Ten s and d bosons between the O(6) and SU(3) limits: the lowest L = 0 level

In the interacting boson model of a nucleus, ten bosons occupy one s and five d states. With n_d the number of d bosons, d̃_m = (−1)^m d_(−m) and T_k = [d† × d̃] coupled to rank k,
H = −Q·Q, Q = d†s + s†d̃ − 0.2 (√7/2) T₂,
in units of the quadrupole strength. Bound E, the lowest energy with angular momentum L = 0.

After allowing for any numerical error, bounds are rounded outwards (lower ones down, upper ones up), and gaps come from the printed numbers. In the pair matrices, diagonal elements are rounded down, and the others away from zero.

Q = 0.8 Q′ + 0.2 Q″ mixes generators of O(6) and SU(3), so Q·Q = 0.8 Q′·Q′ + 0.2 Q″·Q″ − 0.28 T₂·T₂. In the labels σ of O(6) and τ of O(5), Q′·Q′ = σ(σ + 4) − τ(τ + 3), while Q″·Q″ = C/2 − 3L(L + 1)/8 with the SU(3) Casimir C = λ² + μ² + λμ + 3λ + 3μ, and T₂·T₂ = [4n_d(n_d + 5) − 4τ(τ + 3) + L(L + 1)]/14. So at L = 0, H = f − 0.8 σ(σ + 4) − 0.1 C, with f = 0.4 n_d + 0.08 n_d² + 0.72 τ(τ + 3), and E is at least the sum of the parts' minima. This L allows τ = 0, 3, 6, 9 with n_d = τ, τ + 2, …, and f is least at n_d = 0, τ = 0. With σ ≤ 10 and C ≤ 20·23 (at λ = 20, μ = 0), E ≥ 0 − 112 − 46 ≥ −158.00. The first two parts both conserve τ, and together are tridiagonal in n_d, since σ(σ + 4) = 10·14 − P†P with P = d̃·d̃ − s². At τ = 0 the diagonal is (−40, −58.08, −62.72, −53.92, −31.68, 4) and the off-diagonal −0.8·(√900, √1568, √1620, √1056, √260), with no eigenvalue below −108.89. Next, τ = 3 has none below −95.07, τ = 6 none below −67.07 and τ = 9 none below −24.16. So E ≥ −108.89 − 46 ≥ −154.89.

H is also a sum over 45 pairs, once one-body terms are shared among 9 partners. On the pair states (s², d²) of spin 0, (sd, d²) of spin 2 and d² of spin 4, the pair Hamiltonian, rounded so that its lowest eigenvalues can only fall, is [−1.1112, −4.4722; −4.4722, −0.3778], [−2.6745, 0.7484; 0.7484, −0.2078] and −0.2778, with lowest eigenvalues ≥ −5.2318, −2.8839 and −0.2778. So E ≥ 45·(−5.2318) ≥ −235.44. Fixing ⟨L·L⟩ = 0 gives −170.92. That optimum is no state, since its unrounded moments give ⟨|d†s − s†d̃|²⟩ ≈ −104 and ⟨T₃·T₃⟩ ≈ −17.

Squares of one-body operators can't be negative, so they can be subtracted from H first, as can any multiple of L·L, which vanishes in this sector. The best choice, rounded, is O₁†·O₁ + 1.13 T₃·T₃ + 0.266 L·L, with O₁ = −0.13 d†s + 0.19 s†d̃ + 0.04 (√7/2) T₂. The pair matrices become [−1.1299, −4.3617; −4.3617, 5.2577], [−3.0943, 0.7439; 0.7439, −1.1335] and −3.3483, with lowest eigenvalues ≥ −3.3421, −3.3446 and −3.3483. So E ≥ 45·(−3.3483) ≥ −150.68. Unrounded, the bound is −150.47. Reoptimized, it falls to −150.64 without the squares of rank 2 and −154.06 without T₃·T₃, while any other one kind can be left out to these digits.

The lowest L = 0 states of the three symmetry limits, and diagonalization (203 states), give upper bounds. The relaxations' moments are uncertified.
source | bound on E | ⟨n_d⟩ | ⟨n_d²⟩ | ⟨Q·Q⟩
U(5) vibrator | ≤ −49.99 | 0 | 0 | 50.00
O(6) γ-soft rotor | ≤ −140.80 | 4.09 | 19.64 | 140.80
SU(3) rotor | ≤ −133.64 | 6.32 | 42.35 | 133.64
diagonalization | ≤ −146.80 | 4.50 | 23.09 | 146.81
with squares (30 ms) | ≥ −150.47 | 4.48 | 24.79 | 150.47
pairs and L·L (20 ms) | ≥ −170.92 | 4.36 | 43.62 | 170.91
So −150.47 ≤ E ≤ −146.80, with the lower bound from the unrounded squares, which aren't printed. Relative to the quadrupole energy 146.81, the gaps are 7.6% for the separate Casimirs, 5.5% for the tridiagonal bound, 16% for pairs with ⟨L·L⟩ fixed and 2.5% with squares.

Two lower bounds and the upper bound, for even L up to 8:
L | tridiagonal | with squares | E ≤
0 | −154.89 | −150.47 | −146.80
2 | −151.26 | −148.88 | −144.08
4 | −145.33 | −145.10 | −138.39
6 | −137.08 | −139.01 | −130.11
8 | −126.50 | −130.09 | −119.49
E(2) − E(0) lies between −2.08 and 6.39, so these bounds don't order the two.